Local energies for the spin-1/2 XXZ model on a graph of five sites and six bonds

The bonds ⟨ij⟩ are 1–2, 1–3, 2–3, 2–4, 3–4, 4–5. H = Σ J [Δ SᵢᶻSⱼᶻ − SᵢˣSⱼˣ − SᵢʸSⱼʸ], in the sector whose total Sᶻ is N below its maximum. Enclose the lowest eigenvalue E₀ for
  N = 2; J = 4; Δ = −1/2

Bounds are rounded outwards (lower ones down, upper ones up). Percentages come from the rounded numbers as printed.

No off-diagonal element is positive, so by Perron–Frobenius some ground state is nonnegative and has every symmetry. Up to the site permutation (2 3), the amplitudes (with their weights) are ψ₁ on ↓↓↑↑↑ (2), ψ₂ on ↓↑↑↓↑ (1), ψ₃ on ↓↑↑↑↓ (1), ψ₄ on ↑↓↓↑↑ (1), ψ₅ on ↑↓↑↓↑ (2), ψ₆ on ↑↓↑↑↓ (2), ψ₇ on ↑↑↑↓↓ (1). The weight w counts the configurations that share an amplitude. H is symmetric for the squared norm Σ wψ², and ⟨H⟩ = Σ wψ(Hψ)/Σ wψ². On the amplitudes, H acts as
  (Hψ)₁ = −2ψ₁ − 2ψ₂ − 2ψ₄
  (Hψ)₂ = −4ψ₁ + 2ψ₂ − 2ψ₃ − 4ψ₅
  (Hψ)₃ = −2ψ₂ − 4ψ₆
  (Hψ)₄ = −4ψ₁ + ψ₄ − 4ψ₅
  (Hψ)₅ = −2ψ₂ − 2ψ₄ − ψ₅ − 2ψ₆
  (Hψ)₆ = −2ψ₃ − 2ψ₅ − ψ₆ − 2ψ₇
  (Hψ)₇ = −4ψ₆ − ψ₇
The row sums are −6, −8, −6, −7, −7, −7, −5, so E₀ ≥ −8 (Gershgorin).

For any positive ψ, the lowest level is a weighted average of the entry-by-entry ratios Hψ/ψ, as the overlap of ψ with that nonnegative ground state shows. So the least ratio is a lower bound (Barta), while ⟨H⟩ is an upper bound. ψ = (4, 5, 4, 5, 5, 4, 3) gives Hψ = (−28, −34, −26, −31, −33, −28, −19), with ratios of about −7, −6.8, −6.5, −6.2, −6.6, −7, −6.33. The least gives E₀ ≥ −7, and ⟨H⟩ = (−224 − 170 − 104 − 155 − 330 − 224 − 57)/(32 + 25 + 16 + 25 + 50 + 32 + 9) = −1264/189 ≤ −6.6878.

ψ = (16, 20, 16, 18, 19, 17, 12) gives Hψ = (−108, −132, −108, −122, −129, −111, −80), with ratios of about −6.75, −6.6, −6.75, −6.78, −6.79, −6.53, −6.67. The least gives E₀ ≥ −129/19 ≥ −6.7895, and ⟨H⟩ = (−3456 − 2640 − 1728 − 2196 − 4902 − 3774 − 960)/(512 + 400 + 256 + 324 + 722 + 578 + 144) = −2457/367 ≤ −6.6948.

ψ = (62, 76, 60, 70, 73, 62, 44) gives Hψ = (−416, −508, −400, −470, −489, −416, −292), with ratios of about −6.71, −6.68, −6.67, −6.71, −6.70, −6.71, −6.64. The least gives E₀ ≥ −47/7 ≥ −6.7143, and ⟨H⟩ = (−51584 − 38608 − 24000 − 32900 − 71394 − 51584 − 12848)/(7688 + 5776 + 3600 + 4900 + 10658 + 7688 + 1936) ≤ −6.6969.

Hence −6.7143 ≤ E₀ ≤ −6.6969, a gap of 0.31% of the trial energy's depth below the best unsymmetrized configuration (at −1). Numerically (uncertified) E₀ ≈ −6.6970, so the lower bound has over 99% of the slack.